Second-order bounds on the Be–Cl midpoint density in BeCl₂

BeCl₂ is linear, in the order Cl–Be–Cl along z. It has Cl–Be = 1.81 Å. Ĥ is the Coulomb Hamiltonian of 12 electrons (26 more are frozen) in 10 orbitals: 6σg² 5σu² 2πu⁴ 2πg⁴ of Hartree–Fock (RHF) in cc-pVDZ, and the 4 virtual combinations closest to the ANO-RCC-MB space. Its rounded integrals define a finite-basis problem, not the continuum one. Energies are in Eh, with totals counted from E(RHF) = −933.808 Eh. The Fock levels are 6σg −0.564 (88% on Cl), 5σu −0.546 (89% on Cl), 2πu −0.492 (87% on Cl), 2πg −0.470 (100% on Cl), 3πu 0.154 (87% on Be), 7σg 0.191 (76% on Be) and 6σu 0.530 (67% on Be). Percentages are uncertified weights of orbitals on sets of like atoms and, below, of vectors in excitations i → a of the RHF determinant (only the largest are listed).

ψ is the lowest of 1844 ¹Ag states (in D₂h), and A is the Be–Cl midpoint density, the density of all electrons halfway between those nuclei, averaged over the 2 such bonds (in a₀⁻³). Operators are projected on these states. Enclose ⟨A⟩ in ψ with a width quadratic in the error of the trial states φ: configuration interaction truncated by excitation rank. A sharp floor under the second level may be used. Bounds are rounded outwards. Widths are taken from the printed bounds; other table entries, intermediate steps and diagnostics use unrounded values.

As exceptions, shares of the width and ratios quoted in the text come from the printed numbers. The bound s on the sine of φ's angle to ψ is rounded up.

The one-electron matrix of A has the rounded eigenvalues 0 (×8), 0.0256, 0.0314, and the frozen electrons add 0.0543. Filling the unrounded ones from either end with 6 pairs gives A₋ = 0.054 ≤ A ≤ A₊ = 0.169. The second ¹Ag level (94% 2πu → 3πu), rounded down, is β = 0.347. A verified Cholesky factorization of Ĥ − β plus a rank-one term proves that only ψ lies below it (this step needs the whole matrix, and is not timed below). Let E and a be the means in φ, r = (Ĥ − E)φ, σ = ‖r‖ and f = (A − a)φ. By Temple and Eckart, the sine of φ's angle to ψ is at most s = σ/√(σ² + (β − E)²).

For x ⊥ φ, subtracting [Ĥ, |x⟩⟨φ| − |φ⟩⟨x|] from A leaves ⟨A⟩ unchanged since ψ is an eigenstate (the hypervirial theorem). In φ, the mean becomes a′ = a − 2⟨r, x⟩ and the spread ρ = ‖f − Kx‖, where K is Ĥ − E projected off φ. Splitting ψ along and across φ then puts ⟨A⟩ between a′ ∓ 2sρ + s²(A∓ − a′ ∓ 2σ‖x‖), and solving Kx ≈ f removes the term linear in s.

CISDTQ has E = −0.0229 and σ = 0.007979, so s = 0.007979/√(0.007979² + 0.3699²) ≈ 0.0216. It has a = 0.1611396, ‖f‖ = 0.01407 and ⟨r, f⟩ = 7.91×10⁻⁸. On f, K has mean 0.74324 and root mean square 0.79769, so the best multiple is x = (0.74324/0.79769²) f = 1.17 f, with ρ = 0.01407×√(1 − (0.74324/0.79769)²) ≈ 0.00511. With x minimizing ρ among m vectors f, Kf, …:
m | ms | ρ | ‖x‖ | a′ | 2sρ | lower | upper
0 | – | 0.0141 | 0 | 0.1611396 | 0.000607 | 0.1604 | 0.1618
1 | 17 | 0.00511 | 0.0164 | 0.1611395 | 0.000220 | 0.16086 | 0.16137
2 | 32 | 0.00233 | 0.0204 | 0.1611348 | 0.000100 | 0.16098 | 0.16124
4 | 60 | 0.000948 | 0.0218 | 0.1611396 | 4.09×10⁻⁵ | 0.16104 | 0.16119
8 | 92 | 0.000113 | 0.0223 | 0.1611384 | 4.85×10⁻⁶ | 0.161083 | 0.161148
16 | 140 | 1.82×10⁻⁶ | 0.0223 | 0.1611384 | 7.84×10⁻⁸ | 0.161088 | 0.161143

At m = 16 the bounds are 0.1611384 − 7.84×10⁻⁸ − 0.000465×(0.1071 + 0.00036) and 0.1611384 + 7.84×10⁻⁸ + 0.000465×(0.0079 + 0.00036). The two terms in ρ are then 0.29% of the width, against 87% at m = 0. The last x is 66% 6σg → 7σg and 25% 5σu → 6σu, and its largest contributions to a′ − a are −2.1×10⁻⁷ (6σg 5σu 2πu³ → 3πu³ 7σg 6σu), −1.9×10⁻⁷ (6σg 5σu² 2πu² → 3πu² 7σg 6σu²) and −1.7×10⁻⁷ (6σg² 5σu 2πu² → 3πu² 7σg² 6σu).

Diagonalization gives 0.1611381, from which these errors are counted. Each row uses the first m within 15% of its best width, and the last column divides its width by 0.000751, the distance from RHF's 0.161889 to the uncertified true 0.161138 (A₋ or A₊ marks a bound no better than that):
φ | dimension | σ | s | error of a | of the last a′ | width at m = 0 | m used | lower | upper | relative width
RHF | 1 | 0.163 | 0.426 | 0.00075 | 0.00044 | 0.038 | 4 | 0.140 | 0.166 | 35
CISD | 55 | 0.0528 | 0.142 | 6.9×10⁻⁵ | 2.1×10⁻⁵ | 0.011 | 8 | 0.1589 | 0.1615 | 3.5
CISDT | 243 | 0.0227 | 0.0612 | 1.8×10⁻⁵ | 4.8×10⁻⁶ | 0.0040 | 8 | 0.16072 | 0.16119 | 0.63
CISDTQ | 745 | 0.00798 | 0.0216 | 1.5×10⁻⁶ | 3.1×10⁻⁷ | 0.0014 | 16 | 0.161088 | 0.161143 | 0.073
CISDTQ5 | 1317 | 0.00114 | 0.00310 | 3.5×10⁻⁸ | <10⁻⁸ | 0.00018 | 16 | 0.1611370 | 0.1611383 | 0.0017

From CISD to CISDTQ5, s falls 46-fold, the plain width 61-fold and the corrected one 2000-fold. The RHF value, 0.16188929, is first excluded by CISD, and CISDTQ5 proves that correlation in this space lowers ⟨A⟩ by 0.0007509 to 0.0007523 a₀⁻³. Of the uncertified shift, −0.000751, changes of occupation (chiefly 6σg −0.010, 2πu −0.015, 2πg −0.010, 3πu +0.025 and 7σg +0.013) supply −0.000471. The other −0.000280 is off-diagonal, A_pq times the density matrix, with its largest terms from 6σg–7σg (2×0.00627×(−0.0192) ≈ −0.00024) and 5σu–6σu (2×0.00690×(−0.00290) ≈ −4.0×10⁻⁵).

Changing Cl–Be from 1.81 Å, with new orbitals, CISDTQ5 gives:
Cl–Be | RHF | range | s | m | ρ | a′ | lower | upper
1.60 Å | 0.22666 | [0.09, 0.239] | 0.0024 | 16 | 3.8×10⁻⁷ | 0.2259432 | 0.2259424 | 0.2259434
2.10 Å | 0.10026 | [0.0259, 0.1068] | 0.0043 | 16 | 4.1×10⁻⁶ | 0.0994644 | 0.0994630 | 0.0994646
2.40 Å | 0.06084 | [0.0118, 0.0692] | 0.0074 | 16 | 9.1×10⁻⁶ | 0.0600295 | 0.0600267 | 0.0600302
2.90 Å | 0.02726 | [0.0032, 0.0357] | 0.022 | 32 | 4.0×10⁻⁷ | 0.026164 | 0.026153 | 0.026169

So ⟨A⟩ falls at each step from 1.60 Å to 2.90 Å.